A screened interlayer exciton

For layers 0.5 apart with screening length r₀ = 3, the attraction is modelled as v = ∫₀^∞ e^(−t) dt/√(r² + 0.25 + 9t²). In excitonic units the relative motion in the continuum plane has H = −½∇² + V, with V = −v. Enclose E, the third level with angular momentum m = 0.

Bounds are rounded outwards (lower ones down, upper ones up), and coefficients so as to lower each tangent and raise the parabola. Gaps and percentages come from the printed numbers.

Near 0, v ≈ 0.6846, and far out v ≈ 1/r − 9.125/r³. Since V ≥ −1/r, the Coulomb level with two nodes, n = 5/2, gives E ≥ −1²/(2·2.5²) = −2/25. V is convex in 1/r, so it lies above its tangent at r = 7.8, −0.0151 − 0.7961/r. Hence E ≥ −0.0151 − 0.7961²/(2·2.5²) ≥ −0.0659. V is concave in r², so it lies below the parabola −0.05655 + 0.00002747r² that touches at r = 26. Its frequency is ω = √0.00005494, so E ≤ −0.05655 + 5ω ≤ −0.01948.

Some values, each from the unrounded v:
r | r·v | V | tangent | parabola
0.5 | 0.293 | −0.587 | −1.61 | −0.0565
2 | 0.649 | −0.325 | −0.413 | −0.0564
4 | 0.808 | −0.202 | −0.214 | −0.0561
8 | 0.917 | −0.115 | −0.115 | −0.0548
10 | 0.939 | −0.0939 | −0.0947 | −0.0538
20 | 0.980 | −0.0490 | −0.0549 | −0.0456
40 | 0.995 | −0.0249 | −0.0350 | −0.0126
80 | 0.999 | −0.0125 | −0.0251 | 0.119

Temple's E ≥ ⟨H⟩ − variance/(ρ − ⟨H⟩) needs a floor ρ under all but three levels of m = 0. The tangent at r = 13, with n = 7/2, gives −0.00499 − 0.8947²/(2·3.5²) ≥ −0.03767. Counting nodes in a staircase below V gives ρ = −0.0274.

Lehmann's and Ritz's bounds from (1 + αr)exp(−αr), with a geometric sequence of α chosen afresh in each row. The moments (uncertified) are Ritz's, and the variance is that of the mixture with the highest Temple bound. Gaps are relative to the binding at the best upper bound.
functions | first α | ratio | ⟨r⟩ | ⟨v⟩ | variance | lower | upper | gap/binding | seconds, given the α
3 | 0.24 | 1.2 | 17.4 | 0.0717 | 7.7e-6 | −0.04522 | −0.04476 | 0.010 | 0.1
4 | 0.2 | 1.2 | 16.4 | 0.0771 | 7.4e-6 | −0.04522 | −0.04495 | 0.0060 | 0.05
5 | 0.2 | 1.3 | 16.4 | 0.0777 | 4.4e-6 | −0.04508 | −0.04493 | 0.0033 | 0.05
7 | 0.2 | 1.3 | 16.3 | 0.0775 | 1.1e-6 | −0.045007 | −0.044958 | 0.0011 | 0.07
10 | 0.2 | 1.3 | 16.3 | 0.0775 | 3.3e-7 | −0.0449628 | −0.0449603 | 5.6e-5 | 0.08
14 | 0.2 | 1.2 | 16.3 | 0.0775 | 5.5e-10 | −0.044960845 | −0.044960813 | 7.1e-7 | 0.08

So −0.044960845 ≤ E ≤ −0.044960813. Half of the variance comes from r < 4.1 with three functions, and from r < 0.74 with 14. Relative to the binding energy, the earlier lower bounds fall short of the best upper one by 78% (Coulomb) and 47% (tangent).

Varying r₀:
r₀ | tangent | parabola | lower | upper
1.05 | −0.0762 | −0.01991 | −0.054254 | −0.054253
2.1 | −0.0705 | −0.01972 | −0.048565 | −0.048564
3 | −0.0659 | −0.01948 | −0.044961 | −0.044960
4.2 | −0.0606 | −0.01911 | −0.041233 | −0.041232
8.4 | −0.0479 | −0.01764 | −0.032993 | −0.032990